Band minimum with anisotropic spin–orbit coupling, in a hexagonal lattice with plane group p6mm

A spin-½ particle in the infinite plane has H = p² + 1.5 p₁σy − 0.75 p₂σx + V, where p₁ and p₂ are the components of −i∇ along ∇x and across it (on the side of ∇y), and

V = 0.2 C₁ − 0.05 C₂
C₁ = cos x + cos y + cos(x − y)
C₂ = cos 2x + cos 2y + cos(2x − 2y)

The coordinates are the phases bᵢ·r of the cell's reciprocal basis, so ∇² = ∂x² + ∂x∂y + ∂y², with energies in units of ħ²b₁²/2m. Reciprocal vectors G = (h, j) have integer entries, and |G|² = h² + hj + j². Bound its least energy E₁ over all Bloch vectors.

Bounds are rounded outwards (lower ones down, upper ones up), and squared distances are rounded up. Percentages come from the printed numbers.

Term by term V ≥ −(0.2×3 + 0.05×3) = −0.75, and subdividing the cell proves V ≥ v = −0.351. First bound E₀, the least energy of p² + V, whose eigenfunction is positive and so fully symmetric.

function | t = p² | mean square
f₁ = 1 | 0 | 1
f₂ = cos x + cos y + cos(x − y) | 1 | 3/2
f₃ = cos(2x − y) + cos(x − 2y) + cos(x + y) | 3 | 3/2
f₄ = cos 2x + cos 2y + cos(2x − 2y) | 4 | 3/2
f₅ = cos(3x − 2y) + cos(3x − y) + cos(2x − 3y) + cos(2x + y) + cos(x − 3y) + cos(x + 2y) | 7 | 3
f₆ = cos 3x + cos 3y + cos(3x − 3y) | 9 | 3/2

C₁f₁ = f₂
C₂f₁ = f₄
Vf₁ = 0.2 f₂ − 0.05 f₄
C₁f₂ = (3/2) f₁ + f₂ + f₃ + (1/2) f₄
C₂f₂ = (1/2) f₂ + f₃ + (1/2) f₅ + (1/2) f₆
Vf₂ = 0.3 f₁ + 0.175 f₂ + 0.15 f₃ + 0.1 f₄ − 0.025 f₅ − 0.025 f₆

Orthogonal to f₁ and f₂, p² + V ≥ t + v ≥ 3 − 0.351 = 2.649. So E = −0.052 is a lower bound if the Schur complement of p² + V − E on f₁ and f₂ is nonnegative. Each other function lowers that by at most the product of its couplings over t + v − E, which leaves [[a, b], [b, c]], with
a = 0.052 − 0.00375/3.701 ≥ 0.0509
c = 1.8405 − 0.03375/2.701 − 0.015/3.701 − 0.001875/6.701 − 0.0009375/8.701 ≥ 1.8235
|b| = |0.3 + 0.0075/3.701| ≤ 0.3021
As a > 0 and ac ≥ b², E₀ ≥ −0.052. From above, f₁ + u f₂ has energy (0.6 u + 1.7625 u²)/(1 + 1.5 u²), and u = −0.16 gives E₀ ≤ −0.048. More functions give −0.0509 ≤ E₀ ≤ −0.0508.

Without V the least energy is min [p² − 1.5 |p|] = −0.5625, so E₁ ≥ −0.914. Multiplying the minimizing spinor plane wave by that eigenfunction gives E₁ ≤ E₀ − 0.5625 ≤ −0.613. Completing squares, H = (p₁ + 0.75σy)² + (p₂ − 0.375σx)² − 0.703125 + V. A gauge field, even a matrix one, can't bring the kinetic energy below that of the spinor's modulus, so this diamagnetic inequality gives E₁ ≥ E₀ − 0.703125 ≥ −0.755. Or give a share s of p² to the spin terms and the rest to V, and add the two parts' least energies. These rows include the best of s = 0.1, 0.2, …, 0.9:

s | spin part ≥ | lattice part ≥ | E₁ ≥
0.7 | −0.804 | −0.114 | −0.918
0.9 | −0.625 | −0.172 | −0.797

V's symmetries that keep the two axes, with the spin turned to match, and time reversal leave 1/4 of the zone, a quadrilateral with corners Γ = (0, 0), M = (1/2, 0), K = (1/3, 1/3) and K′ = (−1/3, 2/3). Keep 74 spinor waves, and use H ≥ p² − 1.5 |p| − 0.351 on the rest, with |p| ≥ |G| − max |k|, in a Schur complement at energy 0.4, to get a lower matrix. Cut the domain into cells, and let μ be the lower matrix's least eigenvalue at k, which is at most the lowest band there. For any point c, μ − |k − c|² is concave in k, so its least value at the corners bounds the whole cell. With rounded entries, eight triangles give E₁ ≥ −0.628:

corners | μ there | c | squared distance to c | least difference
(−1/6, 1/3), (−1/12, 5/12), K′ | −0.522, −0.523, −0.540 | (−0.27, 0.54) | 0.033, 0.028, 0.013 | −0.555
(−1/6, 1/3), (1/6, 1/6), (−1/12, 5/12) | −0.522, −0.606, −0.523 | (1/6, 1/6) | 0.084, 0, 0.063 | −0.606
(−1/12, 5/12), (0, 1/2), K′ | −0.523, −0.501, −0.540 | (−0.24, 0.58) | 0.026, 0.045, 0.009 | −0.549
Γ, (1/6, 1/6), (−1/6, 1/3) | −0.562, −0.606, −0.522 | (0.13, 0.13) | 0.051, 0.005, 0.070 | −0.613
Γ, M, (1/6, 1/6) | −0.562, −0.562, −0.606 | (0.25, 0.01) | 0.066, 0.061, 0.019 | −0.628
(1/6, 1/6), (0, 1/2), (−1/12, 5/12) | −0.606, −0.501, −0.523 | (1/6, 1/6) | 0, 0.084, 0.063 | −0.606
(1/6, 1/6), K, (0, 1/2) | −0.606, −0.540, −0.501 | (0.18, 0.18) | 0.001, 0.071, 0.078 | −0.611
(1/6, 1/6), M, K | −0.606, −0.562, −0.540 | (0.25, 0.13) | 0.006, 0.047, 0.066 | −0.612

Ritz's value at (1/4, 0), found by the bisection below, gives E₁ ≤ −0.618629. The slack is the distance to the best upper bound, as a share of E₀ − E₁ ≈ 0.568. Now bisect the worst cell repeatedly, each half keeping its parent's bound if that is better. Here the corner values and distances aren't rounded.

method | E₁ ≥ | slack | time
diamagnetic | −0.755 | 24% | –
sharing, s = 0.9 | −0.797 | 31% | –
two triangles | −0.659 | 7.1% | 13 ms
eight triangles | −0.6244 | 1.0% | 61 ms
30 triangles | −0.618672 | 0.0076% | 0.3 s

So −0.618672 ≤ E₁ ≤ −0.618629. At Γ the band is at least −0.562, so the minimum isn't there. The spin terms gain between 1.00 and 1.01 times what they do without V. At other couplings:

spin–orbit terms times | E₀ − E₁ | without V | a near-best k
0.5 | [0.142, 0.143] | 0.141 | (0.38, 0)
1 | [0.567, 0.568] | 0.563 | (0.25, 0)
1.5 | [1.271, 1.272] | 1.266 | (0.13, 0)